Casimir bounds for Fe₆Mo as a sulfide-bridged trigonal prism with one end capped

Sites 1, 2, 4, 6 are Fe³⁺ (s = 5/2); site 3 is Mo³⁺ (s = 3/2); sites 5, 7 are Fe²⁺ (s = 2). H = Σ J Sᵢ·Sⱼ over 12 bonds (model values, cm⁻¹):
J = 300 on 1–2, 1–4, 2–4, 3–6
J = 200 on 1–3, 2–3, 3–4, 5–6, 6–7
J = 150 on 5–7
J = 100 on 2–5, 4–7
Bound E₀, the lowest of its 129,600 energies, by splitting H into solvable pieces.

Bounds are rounded outwards (lower ones down, upper ones up). Gaps, the slack and its shares come from the printed numbers.

If H is a sum of pieces, E₀ is at least the sum of their lowest eigenvalues. S(A) sums the spins on the sites A, so S(A)² = Σ s(s+1) + 2Σ Sᵢ·Sⱼ. Two such spins of sizes a and b, coupled to c (written a ⊗ b → c), have S(A)·S(B) = [c(c+1) − a(a+1) − b(b+1)]/2. Images are under (2 4)(5 7).

Minimizing each bond, E₀ ≥ −3×300×(5/2)×(5/2 + 1) − 3×200×(3/2)×(5/2 + 1) − 2×100×2×(5/2 + 1) − 300×(3/2)×(5/2 + 1) − 2×200×2×(5/2 + 1) − 150×2×(2 + 1) = −17700. That would need S₂·S(1,3,4,5) = −2×8.75 − 5.25 − 7 = −29.75, below its minimum −23.75.

A star is a site with some of its neighbours. A linear program shares the couplings among stars:
  25 S₂·S(1,3,4,5) ≥ −25×(5/2)×(17/2 + 1) = −593.75; likewise S₄·S(1,2,3,7)
  175 S₃·S(1,2,4,6) ≥ −175×(3/2)×(10 + 1) = −2887.5
  25 S₁·S(2,3,4) ≥ −25×(5/2)×(13/2 + 1) = −468.75
  75 S₅·S(2,6,7) ≥ −75×2×(7 + 1) = −1200; likewise S₇·S(4,5,6)
  125 S₆·S(3,5,7) ≥ −125×(5/2)×(11/2 + 1) = −2031.25
  125 S₁·S(2,4) ≥ −125×(5/2)×(5 + 1) = −1875
  125 S₂·S(1,4) ≥ −125×(5/2)×(5 + 1) = −1875; likewise S₄·S(1,2)
Pairs in several pieces get their full J: 2×125 + 2×25 = 300 on 1–2, 2–4; 175 + 25 = 200 on 1–3, 2–3; 75 + 25 = 100 on 2–5; 175 + 125 = 300 on 3–6; 125 + 75 = 200 on 5–6; 2×75 = 150 on 5–7 (and pairs equivalent by symmetry). So E₀ ≥ −2×593.75 − 2887.5 − 468.75 − 2×1200 − 2031.25 − 1875 − 2×1875 = −14600. No weights do better: ⟨Sᵢ·Sⱼ⟩ = −7.5 on 1–2, 1–4, 2–4; −3.75 on 1–3, 2–3, 3–4; −5 on 2–5, 4–7; −5.25 on 3–6; −5.5 on 5–6, 5–7, 6–7 obeys all such inequalities at this energy. But it makes S(1,2,3,4)² = 30 + 2×(−3×7.5 − 3×3.75) = −37.5, below its minimum 0.

Adding triangles and tetrahedra:
  100 S(1,2,3,4)² ≥ 0
  50 S(1,2,4)² ≥ 50×(1/2)×(3/2) = 37.5
  50 S₅·S(2,6) ≥ −50×2×(5 + 1) = −600; likewise S₇·S(4,6)
  75 S(5,6,7)² ≥ 75×(1/2)×(3/2) = 56.25
  50 S₂·S₅ ≥ −50×2×(5/2 + 1) = −350; likewise S₄·S₇
  300 S₃·S₆ ≥ −300×(3/2)×(5/2 + 1) = −1575
Pairs in several pieces get their full J: 200 + 100 = 300 on 1–2, 2–4; 2×50 = 100 on 2–5; 150 + 50 = 200 on 5–6 (and pairs equivalent by symmetry). Subtract the squares' s(s+1) terms, 525×8.75 + 100×3.75 + 150×6 = 5868.75. So E₀ ≥ 37.5 − 2×600 + 56.25 − 2×350 − 1575 − 5868.75 = −9250. Bicliques such as S(1,2)·S(3,4) gain nothing.

S(A)², S(B)² and S(A)·S(B) commute, so mixed pieces are solvable too, bonded or not:
  −40 S₃·S(1,2,4,5,7) + 15 S(1,2,4,5,7)² is least at 3/2 ⊗ 3/2 → 3: −40×2.25 + 15×3.75 = −33.75
  70 S₂·S(1,3,4,5) + 16 S(1,3,4,5)² is least at 5/2 ⊗ 9/2 → 2: 70×(−13.75) + 16×24.75 = −566.5 [2 images]
  100 S₃·S(1,2,4,6) + 19 S(1,2,4,6)² is least at 3/2 ⊗ 3 → 3/2: 100×(−6) + 19×12 = −372
  −62 S₅·S(1,3,4) + 19 S(1,3,4)² is least at 2 ⊗ 5/2 → 9/2: −62×5 + 19×8.75 = −143.75 [2 images]
  −38 S₆·S(1,2,4) + 46 S(1,2,4)² is least at 5/2 ⊗ 1/2 → 3: −38×1.25 + 46×0.75 = −13
  200 S₆·S(3,5,7) + 52 S(3,5,7)² is least at 5/2 ⊗ 9/2 → 2: 200×(−13.75) + 52×24.75 = −1463
  −34 S₃·S(5,7) + 8 S(5,7)² is least at 3/2 ⊗ 3 → 9/2: −34×4.5 + 8×12 = −57
Pairs in several pieces get their full J: 92 + 70 + 2×38 + 32 + 30 = 300 on 1–2; 100 + 2×38 + 2×32 − 40 = 200 on 1–3; 32 + 30 − 62 = 0 on 1–5, 2–7; 38 − 38 = 0 on 1–6, 2–6; 100 + 70 + 38 + 32 − 40 = 200 on 2–3; 92 + 2×70 + 38 + 30 = 300 on 2–4; 70 + 30 = 100 on 2–5; 104 + 32 − 34 − 40 − 62 = 0 on 3–5; 200 + 100 = 300 on 3–6; 104 + 30 + 16 = 150 on 5–7 (and pairs equivalent by symmetry). Subtract the squares' s(s+1) terms, 122×3.75 + 399×8.75 + 182×6 = 5040.75. So E₀ ≥ −33.75 − 2×566.5 − 372 − 2×143.75 − 13 − 1463 − 57 − 5040.75 = −8400.

Any state's mean energy bounds E₀ from above. A collinear state with 2, 4, 6 down frustrates 1–3, 2–4, 5–7 and gives −2×1875 − 1125 − 2×1000 − 2×750 − 2×500 + 600 + 750 + 1875 = −6150. In a coupled state Sᵢ acts as gᵢS(A) (projection theorem), with g = 1 at first. Joining A to B adds the energy K times the product S(A)·S(B), where K = Σ J gᵢgⱼ over the bonds between them:
  Align S(3,5,7) to 11/2: g = 3/11 for s = 3/2 and 4/11 for s = 2, inner bonds 150×4 = 600.
  S₂ with S₄, 5/2 ⊗ 5/2 → 4: product (20 − 8.75 − 8.75)/2 = 1.25, K = 300, energy 375; g scales by 1/2 and 1/2.
  S(3,5,7) with S₆, 11/2 ⊗ 5/2 → 3: product (12 − 35.75 − 8.75)/2 = −16.25, K = 300×(3/11) + 2×200×(4/11) = 2500/11, energy −40625/11; g scales by (35.75 − 16.25)/12 = 13/8 and −5/8.
  S₁ with S(2,4), 5/2 ⊗ 4 → 3/2: product (3.75 − 8.75 − 20)/2 = −12.5, K = 2×300×(1/2) = 300, energy −3750; g scales by (8.75 − 12.5)/3.75 = −1 and 2.
  S(1,2,4) with S(3,5,6,7), 3/2 ⊗ 3 → 3/2: product (3.75 − 3.75 − 12)/2 = −6, K = 200×(−1)×(39/88) + 2×200×(39/88) + 2×100×(13/22) = 2275/11, energy −13650/11.
So E₀ ≤ 600 + 375 − 40625/11 − 3750 − 13650/11 = −84800/11, with S = 3/2.

method | certified E₀ | relative gap to −8119.7
12 bonds | ≥ −17700.0 | 118%
+ 49 stars | ≥ −14600.0 | 80%
+ 6 triangles and tetrahedra | ≥ −9250.0 | 14%
+ 6 bicliques | ≥ −9250.0 | 14%
9 pieces as above | ≥ −8400.0 | 3.5%
best mixed pieces found (0.3 s) | ≥ −8358.3 | 2.9%
SDP, ⟨O†O⟩ ≥ 0 for O linear in the spins (13 moments, <0.1 s) | ≥ −9416.2 | 16%
SDP, O quadratic (140 moments, <0.1 s) | ≥ −8266.1 | 1.8%
collinear | ≤ −6150.0 | 24%
coupled | ≤ −7709.0 | 5.1%
matrix-product state (51 multiplets kept, S = 1/2, 0.6 s) | ≤ −8119.7 | 0

Uncertified ⟨Sᵢ·Sⱼ⟩, averaged over images, in the matrix-product state (coupled state in brackets): −5.73 (−6.25) on 1–2, 2.96 (2.66) on 1–3, −2.65 (−2.66) on 2–3, 0.15 (1.25) on 2–4, −5.45 (−3.55) on 2–5, −4.76 (−4.43) on 3–6, −4.09 (−5.91) on 5–6, −0.72 (4.00) on 5–7. The last split's slack, −8119.7 + 8400 = 280.3, divides among its pieces by how far their means in that state (from unrounded correlations) exceed their minima:
piece | mean | minimum | share with images
70 S₂·S(1,3,4,5) + 16 S(1,3,4,5)² | −533 | −566.5 | 24%
−38 S₆·S(1,2,4) + 46 S(1,2,4)² | 50 | −13 | 22%
−62 S₅·S(1,3,4) + 19 S(1,3,4)² | −115.6 | −143.75 | 20%
200 S₆·S(3,5,7) + 52 S(3,5,7)² | −1426 | −1463 | 13%
−40 S₃·S(1,2,4,5,7) + 15 S(1,2,4,5,7)² | 2 | −33.75 | 13%
100 S₃·S(1,2,4,6) + 19 S(1,2,4,6)² | −357 | −372 | 5%
−34 S₃·S(5,7) + 8 S(5,7)² | −52.1 | −57 | 2%
Rounding makes the shares total 99%.